Replacing the long-range repulsion in a C₁₁H₁₁ radical with one hexagon by a short-range lower bound

The molecule is C₁₁H₁₁, with the SMILES [CH2]C(=C)c1ccc(C=C)cc1. Its 11 carbons, numbered in that order, have one π orbital each, and the 11 bonds are 1–2–3, 4–5–6–7–8–9, 10–11, 2–4, 4–11 and 7–10. The Hamiltonian is H = −t Σ hᵢⱼ + U Σ nᵢ↑nᵢ↓ + Σ Vᵢⱼ(nᵢ − 1)(nⱼ − 1), where hᵢⱼ = Σσ (c†ᵢσ cⱼσ + h.c.) hops along a bond. Here t = 2.4 eV and U = 11.26 eV. The geometry is idealized as flat, with bonds of 1.4 Å, regular rings, radial bonds from the rings and 120° angles in the chains; 1–2–4–5 and 10–7–8–9 are trans. The last sum has each pair of atoms once. At r Å apart, Vᵢⱼ is Ohno's form U/√(1 + (Ur/14.4)²) rounded to 0.01 eV, which at the shortest distances gives 7.59 eV at 1.40 Å, 5.25 eV at 2.425 Å and 4.68 eV at 2.80 Å.

E₀ is the lowest energy of this finite Pariser–Parr–Pople model with 11 π electrons. How much of the repulsion can a short-range model keep, while staying below it as an operator?

Bounds are rounded outwards (lower ones down, upper ones up), and the uniform repulsion W is rounded down. Errors come from the printed numbers.

Up to one-body terms the repulsion is ½Σᵢⱼ Vᵢⱼnᵢnⱼ, with Vᵢᵢ = U. Some of its rows are:
atom 1: 11.26, 7.59, 5.25, 5.25, 3.67, 2.87, 2.77, 2.20, 1.92, 3.28, 4.68
atom 2: 7.59, 11.26, 7.59, 7.59, 5.25, 3.67, 3.28, 2.51, 2.20, 3.67, 5.25
atom 3: 5.25, 7.59, 11.26, 5.25, 4.68, 3.28, 2.77, 2.20, 2.02, 2.87, 3.67
atom 4: 5.25, 7.59, 5.25, 11.26, 7.59, 5.25, 4.68, 3.28, 2.77, 5.25, 7.59
atom 5: 3.67, 5.25, 4.68, 7.59, 11.26, 7.59, 5.25, 3.67, 3.28, 4.68, 5.25
atom 6: 2.87, 3.67, 3.28, 5.25, 7.59, 11.26, 7.59, 5.25, 4.68, 5.25, 4.68

Put xᵢ = nᵢ − 1, so that Σxᵢ = 0; all eigenvalues below are on such neutral vectors. If V − W is positive semidefinite on them, dropping ½x·(V − W)x can only lower the energy. This is Onsager's argument, and it leaves the repulsion W and a one-body potential. The simpler model's ground state, tried in the full H, also gives an upper bound. A uniform on-site W can be as large as V's least eigenvalue, 1.679 eV, whose charge pattern is (0.12, −0.34, 0.12, 0.51, −0.35, 0.31, −0.39, 0.16, −0.08, 0.29, −0.34). With W = 1.67 eV, the dropped term's mean in H's numerical ground state is spread over V's eigenvectors as follows.

eigenvalue v | ⟨x²⟩ along it | ½(v − 1.67)⟨x²⟩
1.679 | 0.8440 | 0.004
2.092 | 0.6173 | 0.130
2.845 | 0.5944 | 0.349
3.069 | 0.5449 | 0.381
3.978 | 0.5109 | 0.590
5.742 | 0.2606 | 0.531
6.195 | 0.2517 | 0.569
9.235 | 0.2061 | 0.780
11.300 | 0.0781 | 0.376
19.714 | 0.0593 | 0.535

A small semidefinite program then chooses, for each of three ranges, a W that is positive semidefinite on neutral vectors and makes that mean nearly least, and V − W ⪰ 0 is checked exactly after rounding. The longest-ranged W is not shown. The table has each entry where some W isn't 0.

atom or pair | V | W on-site | W up to one bond
1 | 11.26 | 5.82 | 5.63
2 | 11.26 | 0.35 | 3.85
3 | 11.26 | 5.68 | 4.55
4 | 11.26 | 1.58 | 3.56
5 | 11.26 | 1.23 | 4.52
6 | 11.26 | 2.69 | 4.79
7 | 11.26 | 0.05 | 3.43
8 | 11.26 | 2.98 | 5.59
9 | 11.26 | 2.90 | 7.33
10 | 11.26 | 3.57 | 4.66
11 | 11.26 | 0.91 | 4.48
1–2 | 7.59 | 0 | 1.44
2–3 | 7.59 | 0 | 1.00
2–4 | 7.59 | 0 | 1.18
4–5 | 7.59 | 0 | 1.04
4–11 | 7.59 | 0 | 1.05
5–6 | 7.59 | 0 | 1.83
6–7 | 7.59 | 0 | 1.10
7–8 | 7.59 | 0 | 1.12
7–10 | 7.59 | 0 | 1.06
8–9 | 7.59 | 0 | 3.22
10–11 | 7.59 | 0 | 1.93

Each interacting model's energy is certified by Barta's inequality in Lieb's cone of spin-reflection-positive states, in about 0.7 s. The best determinant found gives −22.149 eV, which is 1.435 eV above the last row's upper bound. Errors are measured from that bound, as shares of this correlation energy.

W | largest eigenvalue of V − W | dropped term's mean in H's state | Σ⟨nᵢ↑nᵢ↓⟩ in the simpler model | E₀ ≥ | E₀ ≤ | lower bound's error
none (Hartree) | 19.71 | 7.557 | 2.62 | −32.688 | −21.788 | 634%
uniform on-site | 18.04 | 4.245 | 2.34 | −28.543 | −22.684 | 346%
on-site | 17.17 | 3.180 | 2.18 | −27.272 | −22.931 | 257%
up to one bond | 12.44 | 1.398 | 2.09 | −25.091 | −23.456 | 105%
up to two bonds | 9.41 | 0.766 | 2.04 | −24.407 | −23.517 | 57%
all of V | 0.00 | 0.000 | 1.98 | −23.585 | −23.584 | –

Cutting V off in the fluctuations x, while keeping the one-body potential, isn't safe. Taking U alone or U and the bonds' Vᵢⱼ as W leaves least eigenvalues of −9.58 and −11.18 eV in V − W, and gives energies of about −13.434 and −30.764 eV, the first of which is above E₀.